Ground-state energy of a 4:1:2 mixture of parallel dipoles with Z = 1, 6 and 12 in 2 dimensions

Classical parallel dipoles of the species P, Q and R, with moments Z = 1, 6 and 12, fill a plane in the proportions 4:1:2. The pair energy is Z_i Z_j/r³. The dipoles are normal to the plane, and there is one per unit area on average. Bound E₀, the infimum of the energy per formula unit P₄QR₂ over all periodic arrangements, with any cell.

Bounds are rounded outwards (lower ones down, upper ones up). Gaps and other differences come from the printed bounds.

Write 1/r³ = (2/√π) ∫ √τ exp(−τr²) dτ. Each Gaussian is nonnegative and so is its transform, so it contributes at least the larger of 0 and ½[(1156/7)π/τ − 328], from the mean density and ΣZ² = 328. They cross at τ = (289/574)π. Integrating gives Onsager's smearing bound, E₀ ≥ (4π/3) × 328 × (289/574)^(3/2) ≥ 490.8.

A crystal with the energy ε per particle at density 1 has ερ^(3/2) at density ρ. Coexisting crystals at equal pressure then have the mean energy ⟨ε^(2/5)⟩^(5/2), so the table gives ε^(2/5). It has the pure crystals and the best compounds tried (overall or for this composition), whose free parameters are tuned within a range.
formula | structure type | if unmixed | change | value, at most
P | triangular | – | – | 1.816362
Q | triangular | – | – | 7.615937
R | triangular | – | – | 13.260117
P₂Q | double rows (b/a = 2.54) | 3.749554 | −0.055 | 3.694298
P₂R | double rows (b/a = 2.23) | 5.630947 | −0.12 | 5.514636
P₂R | centred honeycomb | 5.630947 | −0.11 | 5.519300
P₃R | centred kagome | 4.677301 | −0.064 | 4.613396
P₄Q | squares in squares | 2.976277 | −0.046 | 2.930736
P₄R | squares in squares | 4.105113 | −0.11 | 3.996831
P₆R | triangles in triangles | 3.451184 | −0.092 | 3.359362
The lowest combination with the right composition is Q + 2 P₂R, with E ≤ 570.75. Here P₂R is c2mm with a = 1.596 and b/a = 2.233, P at (0, 0.294), R at (0, 0).

More generally, replace each pair energy by a smooth h_ij(r) that is no larger. If the matrix of Fourier transforms ĥ_ij(k) is positive semidefinite, the sum of h over all pairs and self-pairs is a sum of squares over k, so keeping k = 0 alone gives E₀ ≥ [Σ n_i n_j ĥ_ij(0)/7 − Σ n_i h_ii(0)]/2, where n = 4, 1, 2. A semidefinite program takes h_ij as a Gaussian-smoothed pair energy plus a polynomial in r² times a Gaussian, and interval arithmetic verifies it. Its dual is the relaxed optimum, a set of neighbour shells (uncertified, and counted only above 0.02 neighbours) that no crystal need have. The table has the nearest shell of the pairs with R. Gaps are relative to the size of the upper bound.
method | R around P | R around Q | R around R | lower bound | gap | seconds (per Gaussian width)
Gaussians | – | – | – | 490.8 | 14% | –
degree 3 | 2.94 at 1.12 | 9.61 at 1.58 | – | 564.61 | 1.1% | 0.7
degree 7 | 2.74 at 1.09 | 3.9 at 1.43 | 1.73 at 1.64 | 568.79 | 0.34% | 1.4
degree 15 | 2.76 at 1.09 | 3.78 at 1.42 | 1.56 at 1.64 | 569.08 | 0.29% | 3.4
degree 25 | 2.76 at 1.09 | 3.77 at 1.42 | 1.56 at 1.64 | 569.08 | 0.29% | 6.3
So 569.08 ≤ E₀ ≤ 570.75. For comparison, Q has 6 Q around Q at 1.23; P₂R has 2 P around P at 0.86, 1 R around P at 1.05 and 2 R around R at 1.60.

Do the species mix? For one species with Z = 1 at density 1, the same method proves an energy ε of at least 4.4463725 per particle. By scaling, a fully separated state, whatever its crystals, has E ≥ 7[Σ n (Z²ε)^(2/5)/7]^(5/2) ≥ 595.51, and the pure crystals above give E ≤ 595.52. The combination above is lower, so mixing saves between 24.76 and 26.44 per formula unit.